Lowest level of a quantum-well structure with 200 meV barriers

In this cross-section the outer rectangles reach to infinity. The inner columns are 6, 4 and 6 nm wide, and the inner rows, from the top, 4, 5 and 5 nm high.

  1    2    3    4    5
 [6]  [7]   8   [9]  10
 11  [12] [13] [14] [15]
 16  [17] [18] [19]  20
 21   22   23   24   25

Brackets mark the well material, with V = 0 and effective mass m = 0.2. Elsewhere V = 200 meV and m = 0.22. Bound the lowest level E of −∇·c∇ + V in the plane, where c = (38.1/m) meV·nm², and its binding energy below the continuum of the quantum wells. Then bound the probabilities of some well-occupied rectangles.

Bounds, including those on the binding energy and probabilities, are rounded outwards (lower ones down, upper ones up). Gaps, binding energies and the probabilities' ranges come from the printed bounds.

In meV and nm, c = 190.5 in the well and 173.2 outside. Motion along any one column or row costs at least that line's one-dimensional lowest level ε.

line | well widths | ε ≥
column 1, 6, 11, 16, 21 | 4 nm | 50.1
column 2, 7, 12, 17, 22 | 14 nm | 7.2
column 3, 8, 13, 18, 23 | 10 nm | 12.9
column 4, 9, 14, 19, 24 | 14 nm | 7.2
column 5, 10, 15, 20, 25 | 5 nm | 37.2
row 1, 2, 3, 4, 5 | no well | 200
row 6, 7, 8, 9, 10 | unbounded and 6 nm | 0
row 11, 12, 13, 14, 15 | unbounded | 0
row 16, 17, 18, 19, 20 | 16 nm | 5.7
row 21, 22, 23, 24, 25 | no well | 200

The outermost lines put the continuum's edge between 37.2615 and 37.2616. With ε as the potential along the other axis, and the smaller c throughout, the adiabatic bound is E ≥ 13.2 by columns and 8.0 by rows. Hard walls around a 16×10 nm rectangle give E ≤ 190.5×89π²/6400 ≤ 26.2, already a bound state.

Hersch's method gives each shared border its own number p, and adds p∫ψ² over that border to the energy on one side and −p∫ψ² on the other, which changes nothing in total. Each rectangle then separates into intervals with these Robin coefficients at their ends (c∂ψ/∂n + pψ = 0), and E is at least the lowest rectangle's level. The table gives each interval's two coefficients and its ground state, with rounded constants and coordinates measured within the rectangle, and adds up the exact levels, each rounded down.

rectangle | x ends: ground state | y ends: ground state | level ≥
1 | (open, −35): exp(0.202x) | (−175, open): exp(−1.01y) | 200 − 7.1 − 176.9 = 16.0
2 | (35, 143): sin(0.302(6−x) + 0.35) | (−186, open): exp(−1.07y) | 200 + 15.7 − 199.8 = 15.9
3 | (−143, −148): cosh(0.891x − 1.6) | (−90, open): exp(−0.520y) | 200 − 137.6 − 46.8 = 15.6
4 | (148, 157): sin(0.386(6−x) + 0.40) | (−190, open): exp(−1.10y) | 200 + 25.7 − 208.5 = 17.2
5 | (−157, open): exp(−0.907x) | (−85, open): exp(−0.491y) | 200 − 142.4 − 41.8 = 15.8
6 | (open, −64): exp(0.336x) | (64, 175): sin(0.443(4−y) + 0.45) | −21.6 + 37.3 = 15.7
7 | (64, 86): cos(0.303x − 0.84) | (−41, 186): sinh(0.0995(4−y) + 0.10) | 17.4 − 1.9 = 15.5
8 | (−86, −94): cosh(0.618x − 1.1) | (−143, 90): cosh(0.826(4−y) + 0.74) | 200 − 66.3 − 118.3 = 15.4
9 | (94, 124): sin(0.342(6−x) + 0.48) | (−49, 190): sinh(0.191(4−y) + 0.19) | 22.2 − 7.0 = 15.2
10 | (−124, open): exp(−0.716x) | (−128, 85): cosh(0.740(4−y) + 0.80) | 200 − 88.8 − 94.9 = 16.3
11 | (open, −165): exp(0.953x) | (−22, −64): cosh(0.397y − 0.33) | 200 − 157.3 − 27.4 = 15.3
12 | (165, −5): sin(0.202x + 0.23) | (7, 41): cos(0.200y − 0.18) | 7.7 + 7.6 = 15.3
13 | (5, 0): cos(0.0796(4−x)) | (7, 143): sin(0.272(5−y) + 0.35) | 1.2 + 14.0 = 15.2
14 | (0, 54): cos(0.171x) | (12, 49): cos(0.225y − 0.27) | 5.5 + 9.6 = 15.1
15 | (−54, open): exp(−0.283x) | (114, 128): sin(0.402(5−y) + 0.54) | −15.4 + 30.8 = 15.4
16 | (open, −186): exp(1.07x) | (132, 22): sin(0.313y + 0.39) | 200 − 199.8 + 16.9 = 17.1
17 | (186, −14): sin(0.164x + 0.17) | (180, −7): sin(0.234y + 0.24) | 5.1 + 10.4 = 15.5
18 | (14, 7): cos(0.162x − 0.43) | (181, −7): sin(0.235y + 0.24) | 5.0 + 10.4 = 15.4
19 | (−7, 137): sin(0.187(6−x) + 0.25) | (182, −12): sin(0.213y + 0.22) | 6.6 + 8.6 = 15.2
20 | (−137, open): exp(−0.791x) | (57, −114): cosh(0.659y + 0.55) | 200 − 108.4 − 75.2 = 16.4
21 | (open, −120): exp(0.693x) | (open, −132): exp(0.762y) | 200 − 83.2 − 100.7 = 16.1
22 | (120, −14): sin(0.142x + 0.20) | (open, −180): exp(1.04y) | 200 + 3.4 − 187.1 = 16.3
23 | (14, 7): cos(0.170x − 0.44) | (open, −181): exp(1.05y) | 200 + 4.9 − 189.2 = 15.7
24 | (−7, 169): sin(0.195(6−x) + 0.20) | (open, −182): exp(1.05y) | 200 + 6.5 − 191.3 = 15.2
25 | (−169, open): exp(−0.976x) | (open, −57): exp(0.329y) | 200 − 165.0 − 18.8 = 16.2

Hence E ≥ 15.1, set by rectangle 14. Subdividing tightens this. Each row below uses the optimal p on its grid for the lower bound, and Rayleigh–Ritz with piecewise biquadratic functions for the upper one. Those end in exponential tails.

parts per inner side | per open side | numbers p | lower | upper | gap/binding | time
1 | 1 | 40 | 15.37 | 16.35 | 4.6% | 5 ms
2 | 2 | 180 | 15.64 | 15.91 | 1.3% | 20 ms
4 | 4 | 760 | 15.787 | 15.859 | 0.34% | 50 ms
8 | 8 | 3120 | 15.833 | 15.852 | 0.089% | 0.3 s
16 | 17 | 13284 | 15.8468 | 15.8514 | 0.021% | 2.3 s

It binds by 21.4101 to 21.4148 meV (the table divides by the first), where the adiabatic bound allows 24.1 and the certificate 22.2.

Add a potential ±v where the ground state has probability P. As a trial state it gives E(±v) ≤ E ± vP, so with E ≤ 15.8514, Hersch's lower bounds on E(+v) and E(−v) confine P.

place | v | E(+v) ≥ | E(−v) ≥ | proved range of P | best trial state
14 | 1 | 16.0405 | 15.6166 | 18.9% to 23.5% | 21.2%
13 | 2 | 16.2084 | 15.4434 | 17.8% to 20.4% | 19.1%
18 | 2 | 16.1287 | 15.5234 | 13.8% to 16.4% | 15.1%
12 | 1 | 15.9711 | 15.6889 | 11.9% to 16.3% | 14.1%
the barrier | 5 | 15.9029 | 15.7627 | 1.0% to 1.8% | 1.4%